Anticommutation bounds for the Γ model on a 15-site fragment of the honeycomb lattice

With Pauli matrices X, Y, Z on 15 sites, H is the sum of
YᵢZⱼ + ZᵢYⱼ on i–j = 2–4, 3–5, 7–8, 11–12, 13–14
XᵢZⱼ + ZᵢXⱼ on i–j = 2–3, 4–7, 5–6, 8–11, 9–12, 10–13
XᵢYⱼ + YᵢXⱼ on i–j = 1–2, 5–8, 6–9, 7–10, 11–14, 13–15
Bound its lowest eigenvalue E₀.

Bounds, including those on the stars' eigenvalues, are rounded outwards (lower ones down, upper ones up). Percentages come from the printed bounds.

The 34 terms alone give E₀ ≥ −34×1 = −34. If strings P anticommute in pairs, (Σ cP)² = Σ c². Split H into such groups, and add up their minima:
  Y₂Z₄ + Z₂X₃ + Y₁X₂ ≥ −√3
  Z₂Y₄ + X₂Z₃ + X₁Y₂ ≥ −√3
  Y₃Z₅ + X₅Z₆ + Y₅X₈ ≥ −√3
  Z₃Y₅ + Z₅X₆ + X₅Y₈ ≥ −√3
  Y₇Z₈ + X₄Z₇ + X₇Y₁₀ ≥ −√3
  Z₇Y₈ + Z₄X₇ + Y₇X₁₀ ≥ −√3
  Y₁₁Z₁₂ + X₈Z₁₁ + X₁₁Y₁₄ ≥ −√3
  Z₁₁Y₁₂ + Z₈X₁₁ + Y₁₁X₁₄ ≥ −√3
  Y₁₃Z₁₄ + X₁₀Z₁₃ + X₁₃Y₁₅ ≥ −√3
  Z₁₃Y₁₄ + Z₁₀X₁₃ + Y₁₃X₁₅ ≥ −√3
  X₉Z₁₂ + X₆Y₉ ≥ −√2
  Z₉X₁₂ + Y₆X₉ ≥ −√2
So E₀ ≥ −10×√3 − 2×√2 ≥ −20.149.

Or split H into stars, each with half of each of one site's bonds. Their lowest eigenvalues are at least −1 for {1,15}, −1.708 for {2,5,7,8,11,13} and −1.367 for {3,4,6,9,10,12,14}, so E₀ ≥ −21.817.

From above, take a stabilizer state with Z₃Y₅ = Z₁₁Y₁₂ = X₈Z₁₁ = X₁Y₂ = Y₁X₂ = Y₅X₈ = X₆Y₉ = Y₆X₉ = X₇Y₁₀ = Y₇X₁₀ = X₁₃Y₁₅ = Y₁₃X₁₅ = −1. The other 22 terms average 0, as each anticommutes with one of these (Y₂Z₄ with Y₁X₂, Z₂Y₄ with X₁Y₂, Y₃Z₅ with Y₅X₈, Y₇Z₈ with X₈Z₁₁, Z₇Y₈ with X₈Z₁₁, Y₁₁Z₁₂ with X₈Z₁₁, Y₁₃Z₁₄ with X₁₃Y₁₅, Z₁₃Y₁₄ with X₁₃Y₁₅, …). So E₀ ≤ −12×1 = −12.

A Lanczos vector on 32,768 states certifies E₀ ≤ −18.18932. Relative to that upper bound, the groups are 11% off, the stars 20% and the stabilizer state 34%. A moment bound minimizes ⟨H⟩ requiring only ⟨O†O⟩ ≥ 0, for O in the span of 1 and:
  the 45 single Paulis (945 moments after symmetry, 0.2 s): no gain over −34
  the 34 terms, knowing only which anticommute (Lovász): E₀ ≥ −20.149, 11% off
  the terms, with their true products (520 moments): E₀ ≥ −20.149, 11% off

Uncertified means of each type of term:
term | Lovász | last relaxation | a ground state
YZ | −0.577 | −0.577 | −0.504
ZY | −0.577 | −0.577 | −0.475
XZ | −0.599 | −0.599 | −0.511
ZX | −0.599 | −0.599 | −0.501
XY | −0.599 | −0.599 | −0.594
YX | −0.599 | −0.599 | −0.609